Raising a lower bound one three-body moment at a time: two C–N π bonds of malononitrile with its C4–N5 bond stretched to 1.55 Å

Malononitrile (C₃H₂N₂, SMILES N#CCC#N, with its heavy atoms numbered from the left), with its C4–N5 bond stretched from 1.14 to 1.55 Å. Its heavy atoms lie in the xy plane. We keep 4 electrons in 4 atom-centred combinations of RHF/6-31G orbitals, and freeze the other 30. They are 1 = p(C4), 2 = p(N5), 3 = pz(C4), 4 = pz(N5).

Let a_p and b_p remove an up and a down electron from orbital p, and E_pq = a_p†a_q + b_p†b_q. Then H = Σ h_pq E_pq + ½ Σ (pq|rs) (E_pq E_rs − δ_qr E_ps) is defined by these rounded integrals, with h_pq = h_qp and (pq|rs) = (qp|rs) = (rs|pq). Any others are set to zero. That can drop small repulsion integrals, apart from their mean field, which we add to h. With that and the rounding, this H is only a model of the active space. Energies are in millihartree.
h11 = −1465, h22 = −1780, h33 = −1446, h44 = −1775, h12 = −74, h34 = −79
(11|11) = 602, (11|22) = 308, (11|33) = 539, (11|44) = 302, (22|22) = 694, (22|33) = 301, (22|44) = 623, (33|33) = 600, (33|44) = 306, (44|44) = 691
(12|12) = 5, (13|13) = 31, (24|24) = 35, (34|34) = 4
(11|12) = −14, (11|34) = −12, (22|12) = −17, (22|34) = −13, (33|12) = −13, (33|34) = −14, (44|12) = −15, (44|34) = −14
(12|34) = 3, (13|24) = 3

E₀ is the lowest energy of this finite-basis H for N↑ = 2 up and N↓ = 2 down electrons. Write u_p = a_p†a_p and d_p = b_p†b_p for the occupations. ⟨H⟩ is linear in the moments, the expectation values of normal-ordered products, which make up the reduced density matrices (RDMs). As H is real, we can take the state to be real, so that a product and its adjoint have the same moment. We also average every state over exchanging up and down, so that ⟨d1⟩ = ⟨u1⟩ and so on. Minimizing ⟨H⟩ over all values of the moments that meet a chosen set of necessary conditions is a semidefinite program, and gives a lower bound (the variational 2-RDM method, or bootstrap).

The N-representability conditions that we impose are:
- Sum rules: ⟨(N↑ − 2)X⟩ = ⟨(N↓ − 2)X⟩ = 0, where X is 1, a_p†a_q or b_p†b_q.
- Products of occupations have the moments of some probability distribution over determinants. Any other moment has the box bounds ±0.5.
- The square O†O has ⟨O†O⟩ ≥ 0 for every real combination O of the operators in a chosen basis, so that their moment matrix ⟨A†B⟩ is positive semidefinite. It has a block for each way of changing N↑ and N↓, up to exchanging them: a†a (with b†b and 1), a†b, aa, ba, a†a†, a†b†, a and a†. Complete blocks give the P (pair), Q (hole pair) and G (particle–hole) conditions.

This H is small enough to diagonalize, so we do that first. To make a trial state, we take the main kets of the exact lowest state, and optimize and round their amplitudes. This trial state, which we don't normalize, gives an upper bound. In its kets, pq creates the singlet pair a_p†b_q† + a_q†b_p†, and pp creates a_p†b_p†.
ψ = 20|12 34⟩ + 15|12 44⟩ + 14|22 34⟩ + 12|11 44⟩ + 11|22 33⟩ + 7|11 34⟩ + 7|12 33⟩ + 6|22 44⟩ + 3|13 24⟩ + 2|11 33⟩
Its energy is U ≈ −4396.855, and its correlation energy, counted from the determinant of its most occupied natural orbitals, is 128. The orbitals hold 0.89, 1.11, 0.85 and 1.15 electrons. By the gap we mean U minus the lower bound, and by a gain or loss a rise or fall of the lower bound.

Let T be a product that moves one or two electrons, and let Π project on a pattern of occupations of some spin orbitals that T leaves alone, its spectators. The Cauchy–Schwarz inequality gives |⟨ΠT⟩| ≤ √(⟨ΠT†T⟩⟨ΠTT†⟩), which is the condition from a 2×2 moment matrix. For T = a1†a2, say, T†T = u2(1 − u1) and TT† = u1(1 − u2). So the right side has the probabilities of the determinants that ΠT acts on and leads to, and our distribution gives both. With one spectator for a T that moves two electrons, or two for a T that moves one, the left sides for all the patterns share a single new three-body moment z: the average of T times the spectators' occupations. Each confines z to an interval, and if the intervals don't meet, the minimizer is ruled out.

We start with an empty basis. We also impose all these inequalities whose left sides have only one- and two-body moments: those with no spectator, and with one for a T that moves one electron, leaving out any whose ΠT vanishes on every determinant. The bound is then −4578.0.

At each step we add one three-body moment with its inequalities. A candidate's conflict is the highest lower end of its intervals minus the lowest upper end, which is never positive in a true state. We work it out for every new moment whose patterns can all occur. Where it is positive, we shortlist the moments with the largest conflicts, the best by a cheap score that uses ψ, and a few at random. We try each candidate by solving again, and keep the best. Those that we show or work through are picked afterwards: the winner, and a random sample of the others. Choices are made before rounding, and ties or very near ties are broken arbitrarily. Gains, losses and computed bounds follow from the rounded gaps, so a very small gain or loss shows as zero. Moments, matrix entries, weights and other diagnostics are each rounded from unrounded values, so they can disagree in the last digits, or show as zero when small. Numbers are computed in floating point unless they are called proved. Proved bounds are rounded outwards, and the windows between them come from the printed numbers, as do percentages. By the minimizer we mean the optimal moments, taken near their analytic centre if they aren't unique.

Step 1. The gap is 181.1. We try 19 candidates, and show 10.
The off-diagonal moments that lower the minimizer's energy most, relative to ψ, are ⟨a1†a2⟩ = 0.47 (0.42 in ψ; coefficient −296 in ⟨H⟩, counting every term with this moment), ⟨a3†a4⟩ = 0.47 (0.42 in ψ; coefficient −316 in ⟨H⟩), ⟨a2†b2†b4a4⟩ = −0.17 (0.00 in ψ; coefficient 70 in ⟨H⟩) and ⟨a1†b1†b3a3⟩ = −0.17 (0.00 in ψ; coefficient 62 in ⟨H⟩).
The minimizer's likeliest determinants, leaving out mirror images, have these probabilities (and in ψ): u1u4d1d4 0.17 (0.053), u1u3d2d4 0.17 (0.15), u1u4d2d3 0.17 (0.11), u2u3d2d3 0.16 (0.044).
(a) Take T = a1†b3†b1a3 and z = ⟨u4T⟩. The minimizer has ⟨T⟩ = −0.167 (−0.04 in ψ; coefficient 62 in ⟨H⟩).
For u4 = 1, |z| ≤ √(0 × 0.17) = 0.000.
For u4 = 0, |⟨T⟩ − z| ≤ √(0.17 × 0) = 0.000, so −0.167 ≤ z ≤ −0.167.
The conflict is 0.167, and adding z gains 9.6.
(b) Take T = a1†b3†b4a2 and z = ⟨u4T⟩. The minimizer has ⟨T⟩ = −0.167 (0.12 in ψ; coefficient 12 in ⟨H⟩).
For u4 = 1, |z| ≤ √(0 × 0.17) = 0.000.
For u4 = 0, |⟨T⟩ − z| ≤ √(0.17 × 0) = 0.000, so −0.167 ≤ z ≤ −0.167.
The conflict is 0.167, and adding z gains 2.0.
Other candidates:
T | spectators | conflict | gain
a3†a4 | d1, d3 | 0.070 | 33.1
a3†a4 | d2, d3 | 0.070 | 30.0
a1†b1†b3a3 | u2 | 0.17 | 9.8
a2†b2†b4a4 | u1 | 0.17 | 11.0
a2†b2†b4a4 | u3 | 0.17 | 11.0
a1†b3†b1a3 | u2 | 0.17 | 9.6
a1†b3†b4a2 | d1 | 0.17 | 2.0
a3†b3†b4a4 | u1 | 0.17 | 1.3
We keep T = a3†a4 with spectators d1 and d3.

Step 2. The gap is 148.0. We try 20 candidates, and show 7.
(a) Take T = a1†a2 and z = ⟨u3d2T⟩. The minimizer has ⟨T⟩ = 0.453 (0.42 in ψ; coefficient −296 in ⟨H⟩), ⟨u3T⟩ = 0.208 (0.179 in ψ; coefficient −52 in ⟨H⟩) and ⟨d2T⟩ = 0.227 (0.250 in ψ; coefficient −68 in ⟨H⟩).
For u3 = 1 and d2 = 1, |z| ≤ √(0.145 × 0.1274) = 0.136.
For u3 = 1 and d2 = 0, |⟨u3T⟩ − z| ≤ √(0.19 × 0) = 0.000, so 0.208 ≤ z ≤ 0.208.
For u3 = 0 and d2 = 1, |⟨d2T⟩ − z| ≤ √(0 × 0.23) = 0.000, so 0.227 ≤ z ≤ 0.227.
For u3 = 0 and d2 = 0, |⟨T⟩ − ⟨u3T⟩ − ⟨d2T⟩ + z| ≤ √(0.162 × 0.1433) = 0.152, so −0.170 ≤ z ≤ 0.134.
The conflict is 0.093, and adding z gains 37.3.
(b) Take T = a1†a2 and z = ⟨d2d4T⟩. The minimizer has ⟨T⟩ = 0.453 (0.42 in ψ; coefficient −296 in ⟨H⟩), ⟨d2T⟩ = 0.227 (0.250 in ψ; coefficient −68 in ⟨H⟩) and ⟨d4T⟩ = 0.264 (0.244 in ψ; coefficient −60 in ⟨H⟩).
For d2 = 1 and d4 = 1, |z| ≤ √(0 × 0.16) = 0.000.
For d2 = 1 and d4 = 0, |⟨d2T⟩ − z| ≤ √(0.1451 × 0.194) = 0.168, so 0.059 ≤ z ≤ 0.395.
For d2 = 0 and d4 = 1, |⟨d4T⟩ − z| ≤ √(0.228 × 0.1433) = 0.181, so 0.083 ≤ z ≤ 0.445.
For d2 = 0 and d4 = 0, |⟨T⟩ − ⟨d2T⟩ − ⟨d4T⟩ + z| ≤ √(0.13 × 0) = 0.000, so 0.038 ≤ z ≤ 0.038.
The conflict is 0.083, and adding z gains 14.7.
Other candidates:
T | spectators | conflict | gain
a1†a2 | u4, d2 | 0.093 | 37.3
a1†b2†b4a3 | u2 | 0.19 | 2.3
a1†b2†b4a3 | d3 | 0.19 | 2.3
a2†b2†b4a4 | u3 | 0.14 | 9.4
a1†b3†b4a2 | d1 | 0.21 | 2.5
We keep T = a1†a2 with spectators u3 and d2.

Step 3. The gap is 110.7. We try 14 candidates, and show 7.
Off the diagonal, the energy is lowered most by ⟨a2†b2†b4a4⟩ = −0.15 (0.00 in ψ; coefficient 70 in ⟨H⟩), ⟨a1†b1†b3a3⟩ = −0.15 (0.00 in ψ; coefficient 62 in ⟨H⟩), ⟨a1†b4†b3a2⟩ = −0.32 (0.26 in ψ; coefficient 12 in ⟨H⟩) and ⟨a2†b4†b2a4⟩ = −0.14 (−0.04 in ψ; coefficient 70 in ⟨H⟩).
Take T = a2†b2†b4a4 and z = ⟨u1T⟩. The minimizer has ⟨T⟩ = −0.148 (0.00 in ψ; coefficient 70 in ⟨H⟩).
For u1 = 1, |z| ≤ √(0.15 × 0) = 0.000.
For u1 = 0, |⟨T⟩ − z| ≤ √(0 × 0.14) = 0.000, so −0.148 ≤ z ≤ −0.148.
The conflict is 0.148, and adding z gains 9.0.
Other candidates:
T | spectators | conflict | gain
a3†a4 | d2, d4 | 0.023 | 0.1
a1†b1†b3a3 | u4 | 0.15 | 8.3
a1†b4†b2a3 | u2 | 0.15 | 1.7
a1†b4†b2a3 | u4 | 0.15 | 1.7
a1†b4†b2a3 | d3 | 0.15 | 1.7
a2†b4†b2a4 | u3 | 0.14 | 8.0
We keep T = a2†b2†b4a4 with spectator u1.

Step 4. The gap is 101.7. We try 14 candidates, and show 8.
The minimizer's likeliest determinants, leaving out mirror images, have these probabilities (and in ψ): u1u4d1d4 0.14 (0.053), u1u3d2d4 0.14 (0.15), u1u4d2d3 0.14 (0.11), u2u3d2d3 0.13 (0.044), u1u4d2d4 0.045 (0.082), u2u3d2d4 0.042 (0.072), u1u3d1d3 0.0077 (0.0015).
Take T = a2†b4†b2a4 and z = ⟨u1T⟩. The minimizer has ⟨T⟩ = −0.136 (−0.04 in ψ; coefficient 70 in ⟨H⟩).
For u1 = 1, |z| ≤ √(0.14 × 0) = 0.000.
For u1 = 0, |⟨T⟩ − z| ≤ √(0 × 0.14) = 0.000, so −0.136 ≤ z ≤ −0.136.
The conflict is 0.136, and adding z gains 8.0.
Other candidates:
T | spectators | conflict | gain
a1†b1†b3a3 | u2 | 0.14 | 6.8
a1†b1†b3a3 | u4 | 0.14 | 6.8
a1†b2†b4a3 | d1 | 0.14 | 1.6
a1†b2†b4a3 | d3 | 0.14 | 1.6
a1†b3†b1a3 | u2 | 0.11 | 6.1
a1†b4†b2a3 | u2 | 0.14 | 1.6
a1†b4†b2a3 | d1 | 0.11 | 1.4
We keep T = a2†b4†b2a4 with spectator u1.

Step 5. The gap is 93.7. We try 15 candidates, and show 11.
Off the diagonal, the energy is lowered most by ⟨a1†b1†b3a3⟩ = −0.14 (0.00 in ψ; coefficient 62 in ⟨H⟩), ⟨a1†a2⟩ = 0.443 (0.415 in ψ; coefficient −296 in ⟨H⟩), ⟨a1†b4†b3a2⟩ = −0.33 (0.26 in ψ; coefficient 12 in ⟨H⟩) and ⟨a1†b2†b1a2⟩ = −0.31 (0.35 in ψ; coefficient 10 in ⟨H⟩).
(a) Take T = a1†b2†b4a3 and z = ⟨u2T⟩. The minimizer has ⟨T⟩ = −0.119 (0.00 in ψ; coefficient 12 in ⟨H⟩).
For u2 = 1, |z| ≤ √(0.117 × 0.0016) = 0.014.
For u2 = 0, |⟨T⟩ − z| ≤ √(0.0011 × 0.12) = 0.011, so −0.130 ≤ z ≤ −0.108.
The conflict is 0.094, and adding z gains 1.1.
(b) Take T = a1†b4†b2a3 and z = ⟨d1T⟩. The minimizer has ⟨T⟩ = −0.139 (0.03 in ψ; coefficient 12 in ⟨H⟩).
For d1 = 1, |z| ≤ √(0.0027 × 0.143) = 0.020.
For d1 = 0, |⟨T⟩ − z| ≤ √(0.130 × 0.0023) = 0.017, so −0.156 ≤ z ≤ −0.122.
The conflict is 0.102, and adding z gains 1.2.
Other candidates:
T | spectators | conflict | gain
a3†a4 | u2, d4 | 0.018 | 0.1
a1†b1†b3a3 | u2 | 0.14 | 6.8
a1†b1†b3a3 | u4 | 0.14 | 6.8
a1†b2†b4a3 | u4 | 0.093 | 1.1
a1†b2†b4a3 | d1 | 0.12 | 1.4
a1†b2†b4a3 | d3 | 0.12 | 1.4
a1†b3†b1a3 | u4 | 0.087 | 4.6
a1†b4†b2a3 | u2 | 0.11 | 1.3
a1†b4†b2a3 | d3 | 0.10 | 1.2
We keep T = a1†b1†b3a3 with spectator u2.

Step 6. The gap is 86.9. We try 14 candidates, and show 8.
(a) Take T = a1†b3†b1a3 and z = ⟨u2T⟩. The minimizer has ⟨T⟩ = −0.119 (−0.04 in ψ; coefficient 62 in ⟨H⟩).
For u2 = 1, |z| ≤ √(0.12 × 0.000078) = 0.003.
For u2 = 0, |⟨T⟩ − z| ≤ √(0.000078 × 0.12) = 0.003, so −0.122 ≤ z ≤ −0.116.
The conflict is 0.113, and adding z gains 5.1.
(b) Take T = a1†b4†b2a3 and z = ⟨u2T⟩. The minimizer has ⟨T⟩ = −0.127 (0.03 in ψ; coefficient 12 in ⟨H⟩).
For u2 = 1, |z| ≤ √(0.12 × 0.0013) = 0.012.
For u2 = 0, |⟨T⟩ − z| ≤ √(0.00121 × 0.13) = 0.013, so −0.140 ≤ z ≤ −0.114.
The conflict is 0.102, and adding z gains 1.2.
Other candidates:
T | spectators | conflict | gain
a1†a2 | d2, d3 | 0.021 | 0.6
a3†a4 | d3, d4 | 0.024 | 0.1
a1†b2†b4a3 | u4 | 0.094 | 1.1
a1†b2†b4a3 | d1 | 0.086 | 1.0
a1†b4†b2a3 | u4 | 0.10 | 1.2
a1†b4†b2a3 | d3 | 0.12 | 1.3
We keep T = a1†b3†b1a3 with spectator u2.

Step 7. The gap is 81.8. We try 14 candidates, and show 6.
Off the diagonal, the energy is lowered most by ⟨a1†a2⟩ = 0.446 (0.415 in ψ; coefficient −296 in ⟨H⟩), ⟨a1†b4†b3a2⟩ = −0.33 (0.26 in ψ; coefficient 12 in ⟨H⟩), ⟨a1†b2†b1a2⟩ = −0.31 (0.35 in ψ; coefficient 10 in ⟨H⟩) and ⟨a3†b4†b3a4⟩ = −0.31 (0.34 in ψ; coefficient 8 in ⟨H⟩).
The minimizer's likeliest determinants, leaving out mirror images, have these probabilities (and in ψ): u1u3d2d4 0.16 (0.15), u1u4d1d4 0.13 (0.053), u2u3d2d3 0.12 (0.044), u1u4d2d3 0.10 (0.11), u1u4d2d4 0.054 (0.082), u2u3d2d4 0.049 (0.072), u1u3d1d3 0.0074 (0.0015).
(a) Take T = a3†a4 and z = ⟨d2d4T⟩. The minimizer has ⟨T⟩ = 0.416 (0.420 in ψ; coefficient −316 in ⟨H⟩), ⟨d2T⟩ = 0.220 (0.240 in ψ; coefficient −52 in ⟨H⟩) and ⟨d4T⟩ = 0.267 (0.2640 in ψ; coefficient −56 in ⟨H⟩).
For d2 = 1 and d4 = 1, |z| ≤ √(0.0538 × 0.204) = 0.105.
For d2 = 1 and d4 = 0, |⟨d2T⟩ − z| ≤ √(0.153 × 0.1218) = 0.137, so 0.083 ≤ z ≤ 0.357.
For d2 = 0 and d4 = 1, |⟨d4T⟩ − z| ≤ √(0.188 × 0.1044) = 0.140, so 0.127 ≤ z ≤ 0.407.
For d2 = 0 and d4 = 0, |⟨T⟩ − ⟨d2T⟩ − ⟨d4T⟩ + z| ≤ √(0.155 × 0.0074) = 0.034, so 0.037 ≤ z ≤ 0.105.
The conflict is 0.022, and adding z gains 0.2.
(b) Take T = a1†b2†b4a3 and z = ⟨d1T⟩. The minimizer has ⟨T⟩ = −0.108 (0.00 in ψ; coefficient 12 in ⟨H⟩).
For d1 = 1, |z| ≤ √(0.106 × 0.0013) = 0.012.
For d1 = 0, |⟨T⟩ − z| ≤ √(0.0014 × 0.107) = 0.012, so −0.120 ≤ z ≤ −0.096.
The conflict is 0.084, and adding z gains 1.0.
Other candidates:
T | spectators | conflict | gain
a1†a2 | d1, d4 | 0.020 | 1.5
a3†a4 | d2, d3 | 0.022 | 0.2
a3†a4 | d3, d4 | 0.021 | 0.1
a1†b2†b4a3 | u2 | 0.070 | 0.8
We keep T = a1†a2 with spectators d1 and d4.

Step 8. The gap is 80.3. We try 14 candidates, and show 10.
(a) Take T = a3†a4 and z = ⟨d1d2T⟩. The minimizer has ⟨T⟩ = 0.4301 (0.420 in ψ; coefficient −316 in ⟨H⟩), ⟨d1T⟩ = 0.1859 (0.180 in ψ; coefficient −48 in ⟨H⟩) and ⟨d2T⟩ = 0.2252 (0.240 in ψ; coefficient −52 in ⟨H⟩).
For d1 = 1 and d2 = 1, |z| ≤ √(0.0026 × 0.0026) = 0.0026.
For d1 = 1 and d2 = 0, |⟨d1T⟩ − z| ≤ √(0.3173 × 0.1321) = 0.2047, so −0.0188 ≤ z ≤ 0.3906.
For d1 = 0 and d2 = 1, |⟨d2T⟩ − z| ≤ √(0.2285 × 0.3012) = 0.2623, so −0.0371 ≤ z ≤ 0.4875.
For d1 = 0 and d2 = 0, |⟨T⟩ − ⟨d1T⟩ − ⟨d2T⟩ + z| ≤ √(0.0016 × 0.00123) = 0.0014, so −0.0204 ≤ z ≤ −0.0176.
The conflict is 0.0150, and adding z gains 0.0.
(b) Take T = a1†b2†b4a3 and z = ⟨d1T⟩. The minimizer has ⟨T⟩ = −0.129 (0.00 in ψ; coefficient 12 in ⟨H⟩).
For d1 = 1, |z| ≤ √(0.126 × 0.0026) = 0.018.
For d1 = 0, |⟨T⟩ − z| ≤ √(0.0018 × 0.127) = 0.015, so −0.144 ≤ z ≤ −0.114.
The conflict is 0.096, and adding z gains 1.1.
Other candidates:
T | spectators | conflict | gain
a3†a4 | u1, d1 | 0.018 | 0.0
a3†a4 | d2, d4 | 0.020 | 0.0
a1†b2†b4a3 | u2 | 0.094 | 1.1
a1†b2†b4a3 | u4 | 0.094 | 1.1
a1†b2†b4a3 | d3 | 0.10 | 1.1
a1†b4†b2a3 | u2 | 0.087 | 1.0
a1†b4†b2a3 | u4 | 0.087 | 1.0
a1†b4†b2a3 | d3 | 0.085 | 1.0
We keep T = a1†b2†b4a3 with spectator d1.

Step 9. The gap is 79.2. We try 16 candidates, and show 9.
Off the diagonal, the energy is lowered most by ⟨a1†b4†b3a2⟩ = −0.31 (0.26 in ψ; coefficient 12 in ⟨H⟩), ⟨a1†b2†b1a2⟩ = −0.31 (0.35 in ψ; coefficient 10 in ⟨H⟩), ⟨a1†a2⟩ = 0.434 (0.415 in ψ; coefficient −296 in ⟨H⟩) and ⟨a3†b4†b3a4⟩ = −0.31 (0.34 in ψ; coefficient 8 in ⟨H⟩).
(a) Take T = a3†a4 and z = ⟨u1d3T⟩. The minimizer has ⟨T⟩ = 0.4293 (0.420 in ψ; coefficient −316 in ⟨H⟩), ⟨u1T⟩ = 0.1642 (0.189 in ψ; coefficient −48 in ⟨H⟩) and ⟨d3T⟩ = 0.1763 (0.156 in ψ; coefficient −56 in ⟨H⟩).
For u1 = 1 and d3 = 1, |z| ≤ √(0.1243 × 0.00722) = 0.0300.
For u1 = 1 and d3 = 0, |⟨u1T⟩ − z| ≤ √(0.1894 × 0.1320) = 0.1581, so 0.0061 ≤ z ≤ 0.3223.
For u1 = 0 and d3 = 1, |⟨d3T⟩ − z| ≤ √(0.1831 × 0.1205) = 0.1485, so 0.0278 ≤ z ≤ 0.3248.
For u1 = 0 and d3 = 0, |⟨T⟩ − ⟨u1T⟩ − ⟨d3T⟩ + z| ≤ √(0.05344 × 0.1765) = 0.0971, so −0.1859 ≤ z ≤ 0.0083.
The conflict is 0.0195, and adding z gains 0.0.
(b) Take T = a3†a4 and z = ⟨d3d4T⟩. The minimizer has ⟨T⟩ = 0.4293 (0.420 in ψ; coefficient −316 in ⟨H⟩), ⟨d3T⟩ = 0.1763 (0.156 in ψ; coefficient −56 in ⟨H⟩) and ⟨d4T⟩ = 0.2723 (0.264 in ψ; coefficient −56 in ⟨H⟩).
For d3 = 1 and d4 = 1, |z| ≤ √(0.00172 × 0.0019) = 0.0018.
For d3 = 1 and d4 = 0, |⟨d3T⟩ − z| ≤ √(0.3057 × 0.1259) = 0.1962, so −0.0199 ≤ z ≤ 0.3725.
For d3 = 0 and d4 = 1, |⟨d4T⟩ − z| ≤ √(0.2394 × 0.3057) = 0.2705, so 0.0018 ≤ z ≤ 0.5428.
For d3 = 0 and d4 = 0, |⟨T⟩ − ⟨d3T⟩ − ⟨d4T⟩ + z| ≤ √(0.0034 × 0.00273) = 0.0030, so 0.0163 ≤ z ≤ 0.0223.
The conflict is 0.0145, and adding z gains 0.0.
Other candidates:
T | spectators | conflict | gain
a1†a2 | u3, d1 | 0.0017 | 0.1
a3†a4 | u2, d3 | 0.019 | 0.0
a3†a4 | d2, d3 | 0.018 | 0.0
a1†a3†a4a2 | d1 | 0.063 | 0.7
a1†b1†b2a2 | u4 | 0.058 | 0.5
a1†b4†b2a3 | d1 | 0.087 | 1.0
a1†b4†b2a3 | d3 | 0.087 | 1.0
We keep T = a1†b4†b2a3 with spectator d1.

Step 10. The gap is 78.2. We try 19 candidates, and show 9.
The minimizer's likeliest determinants, leaving out mirror images, have these probabilities (and in ψ): u1u3d2d4 0.13 (0.15), u1u4d1d4 0.13 (0.053), u1u4d2d3 0.12 (0.11), u2u3d2d3 0.12 (0.044), u1u4d2d4 0.054 (0.082), u2u3d2d4 0.052 (0.072), u1u3d1d3 0.0072 (0.0015).
(a) Take T = a1†a3†a4a2 and z = ⟨d1T⟩. The minimizer has ⟨T⟩ = −0.181 (0.13 in ψ; coefficient 12 in ⟨H⟩).
For d1 = 1, |z| ≤ √(0.186 × 0.0072) = 0.037.
For d1 = 0, |⟨T⟩ − z| ≤ √(0.0516 × 0.132) = 0.083, so −0.264 ≤ z ≤ −0.098.
The conflict is 0.061, and adding z gains 0.7.
(b) Take T = a1†b1†b2a2 and z = ⟨u3T⟩. The minimizer has ⟨T⟩ = −0.174 (0.11 in ψ; coefficient 10 in ⟨H⟩).
For u3 = 1, |z| ≤ √(0.168 × 0.0072) = 0.035.
For u3 = 0, |⟨T⟩ − z| ≤ √(0.0516 × 0.131) = 0.082, so −0.256 ≤ z ≤ −0.092.
The conflict is 0.057, and adding z gains 0.6.
Other candidates:
T | spectators | conflict | gain
a1†a2 | u4, d3 | 0.0013 | 0.0
a3†a4 | u1, d4 | 0.019 | 0.1
a3†a4 | u2, d3 | 0.020 | 0.1
a3†a4 | d1, d4 | 0.020 | 0.1
a3†a4 | d2, d4 | 0.020 | 0.1
a3†a4 | d3, d4 | 0.014 | 0.0
a1†a3†a4a2 | d2 | 0.062 | 0.7
We keep T = a1†a3†a4a2 with spectator d1.

Step 11. The gap is 77.5. We try 18 candidates, and show 8.
Off the diagonal, the energy is lowered most by ⟨a1†b4†b3a2⟩ = −0.31 (0.26 in ψ; coefficient 12 in ⟨H⟩), ⟨a1†b2†b1a2⟩ = −0.31 (0.35 in ψ; coefficient 10 in ⟨H⟩), ⟨a1†a2⟩ = 0.434 (0.415 in ψ; coefficient −296 in ⟨H⟩) and ⟨a3†b4†b3a4⟩ = −0.31 (0.34 in ψ; coefficient 8 in ⟨H⟩).
(a) Take T = a3†a4 and z = ⟨d1d2T⟩. The minimizer has ⟨T⟩ = 0.4293 (0.420 in ψ; coefficient −316 in ⟨H⟩), ⟨d1T⟩ = 0.1850 (0.180 in ψ; coefficient −48 in ⟨H⟩) and ⟨d2T⟩ = 0.2256 (0.240 in ψ; coefficient −52 in ⟨H⟩).
For d1 = 1 and d2 = 1, |z| ≤ √(0.0030 × 0.00291) = 0.0030.
For d1 = 1 and d2 = 0, |⟨d1T⟩ − z| ≤ √(0.3158 × 0.1305) = 0.2030, so −0.0180 ≤ z ≤ 0.3880.
For d1 = 0 and d2 = 1, |⟨d2T⟩ − z| ≤ √(0.2296 × 0.3004) = 0.2626, so −0.0370 ≤ z ≤ 0.4882.
For d1 = 0 and d2 = 0, |⟨T⟩ − ⟨d1T⟩ − ⟨d2T⟩ + z| ≤ √(0.0016 × 0.00134) = 0.0015, so −0.0202 ≤ z ≤ −0.0172.
The conflict is 0.0142, and adding z gains 0.1.
(b) Take T = a1†b3†b4a2 and z = ⟨d1T⟩. The minimizer has ⟨T⟩ = −0.173 (0.12 in ψ; coefficient 12 in ⟨H⟩).
For d1 = 1, |z| ≤ √(0.177 × 0.0074) = 0.036.
For d1 = 0, |⟨T⟩ − z| ≤ √(0.0526 × 0.123) = 0.080, so −0.253 ≤ z ≤ −0.093.
The conflict is 0.057, and adding z gains 0.7.
Other candidates:
T | spectators | conflict | gain
a3†a4 | u1, d3 | 0.020 | 0.1
a3†a4 | u2, d3 | 0.020 | 0.1
a3†a4 | d1, d4 | 0.020 | 0.1
a3†a4 | d3, d4 | 0.014 | 0.1
a1†b1†b2a2 | u4 | 0.057 | 0.6
a3†b3†b4a4 | u1 | 0.056 | 0.5
We keep T = a1†b3†b4a2 with spectator d1.

With 11 three-body moments, the bound is −4473.7 and the gap is 76.8. We stop here, because our limited search finds no candidate that gains much, though a wider one might. This is what each of the earlier moments is now worth:
T | spectators | gain when added | loss if removed now
a3†a4 | d1, d3 | 33.1 | 29.4
a1†a2 | u3, d2 | 37.3 | 19.2
a2†b2†b4a4 | u1 | 9.0 | 7.7
a2†b4†b2a4 | u1 | 8.0 | 6.9
a1†b1†b3a3 | u2 | 6.8 | 6.6
a1†b3†b1a3 | u2 | 5.1 | 5.7
a1†a2 | d1, d4 | 1.5 | 1.6
a1†b2†b4a3 | d1 | 1.1 | 1.1
a1†b4†b2a3 | d1 | 1.0 | 1.0
a1†a3†a4a2 | d1 | 0.7 | 0.7
Adding all the 229 other such moments whose patterns can all occur would leave a gap of 75.4.
For comparison, complete P, Q and G conditions with our distribution over determinants but none of these inequalities would leave a gap of 9.50. Adding the T1 and T2 conditions as well, ⟨O†O + OO†⟩ ≥ 0 for every cubic O, would leave 4.29.

The sum-of-squares certificate for the conditions that we chose, rounded to rational numbers and verified in exact arithmetic, proves E₀ ≥ −4473.7.

With the trial state, we have proved −4473.7 ≤ E₀ ≤ −4396.8, a window of 76.9, or 60% of ψ's correlation energy. Our earlier diagonalization gave E₀ ≈ −4398.0, so the lower bound is off by 75.7 and the upper by 1.2.